Bazley's bounds for two particles on a sphere, with softened dipolar repulsion

Two spin-½ fermions on the surface of a sphere in ℝ³ have H = −½(∇₁² + ∇₂²) + V, with V = 3/(1 + r³) along the chord r, for unit radius. E is the lowest level of symmetry ¹S, whose states are functions of r alone.

Bounds are rounded outwards (lower ones down, upper ones up). Gaps come from the printed numbers.

Write the state as f(r) times the free state with orbital momenta 0 and 0. On f, H = K + V, and means ⟨…⟩ have the weight r on [0, 2]. Here Krᵏ = ¼k(k + 2) rᵏ − k² rᵏ⁻², so Kr² = −4 + 2r² and Kr⁴ = −16r² + 6r⁴. ⟨Krᵏ⟩ = 0 and ⟨r⟩ = 4/3 give ⟨r²⟩ = 2, ⟨r³⟩ = 16/5, ⟨r⁴⟩ = 16/3, ⟨r⁵⟩ = 64/7, ⟨r⁶⟩ = 16, ⟨r⁷⟩ = 256/9, ⟨r⁸⟩ = 256/5, ⟨r⁹⟩ = 1024/11 and ⟨r¹¹⟩ = 4096/13.

K has eigenfunctions f₀ = 1, f₁ = 1 − (1/2)r² and f₂ = 1 − (3/2)r² + (3/8)r⁴, at 0, 2 and 6, and ⟨f₁²⟩ = ⟨1 − r² + (1/4)r⁴⟩ = 1 − 2 + 4/3 = 1/3 and ⟨f₂²⟩ = ⟨1 − 3r² + 3r⁴ − (9/8)r⁶ + (9/64)r⁸⟩ = 1 − 6 + 16 − 18 + 36/5 = 1/5. If P projects on the first n, Schwarz's inequality gives Bazley's V ≥ P(PV⁻¹P)⁻¹P. K plus this smaller operator is an n × n matrix with all other levels untouched, so its levels are lower bounds. V⁻¹ = (1 + r³)/3 needs
⟨f₀|1 + r³|f₀⟩ = ⟨1 + r³⟩ = 1 + 16/5 = 21/5
⟨f₀|1 + r³|f₁⟩ = ⟨1 − (1/2)r² + r³ − (1/2)r⁵⟩ = 1 − 1 + 16/5 − 32/7 = −48/35
⟨f₁|1 + r³|f₁⟩ = ⟨1 − r² + r³ + (1/4)r⁴ − r⁵ + (1/4)r⁷⟩ = 473/315
⟨f₀|1 + r³|f₂⟩ = ⟨1 − (3/2)r² + r³ + (3/8)r⁴ − (3/2)r⁵ + (3/8)r⁷⟩ = 16/105
⟨f₁|1 + r³|f₂⟩ = ⟨1 − 2r² + r³ + (9/8)r⁴ − 2r⁵ − (3/16)r⁶ + (9/8)r⁷ − (3/16)r⁹⟩ = −208/385
⟨f₂|1 + r³|f₂⟩ = ⟨1 − 3r² + r³ + 3r⁴ − 3r⁵ − (9/8)r⁶ + 3r⁷ + (9/64)r⁸ − (9/8)r⁹ + (9/64)r¹¹⟩ = 13291/15015.
Normalized, V⁻¹ ≈ [[1.400, −0.7918, 0.1136], [−0.7918, 1.502, −0.6975], [0.1136, −0.6975, 1.475]], which is inverted before rounding.
n = 1 gives the level 3/(21/5) ≈ 0.714 < 2, so E ≥ 0.714.
For n = 2, inverting and adding K gives [[1.018, 0.537], [0.537, 2.949]], with lowest eigenvalue 1.9835 − √(0.9655² + 0.537²) ≈ 0.879 < 6, so E ≥ 0.878.
For n = 3, inverting and adding K gives [[1.0795, 0.6799, 0.2383], [0.6799, 3.2816, 0.5536], [0.2383, 0.5536, 6.9212]], with lowest eigenvalue 0.885 < 12, so E ≥ 0.885.

Rayleigh–Ritz in the same functions gives upper bounds. Here are the bounds on E, with gaps relative to V's shift of this level, about 0.886.
n | lower | upper | gap
1 | 0.714 | 1.086 | 42%
2 | 0.8786 | 0.8868 | 0.93%
4 | 0.88546 | 0.88567 | 0.024%
8 | 0.88564513 | 0.88564612 | 0.00011%
16 | 0.88564609650 | 0.88564609744 | 1.1×10⁻⁷%
Altogether 0.88564609650 ≤ E ≤ 0.88564609744.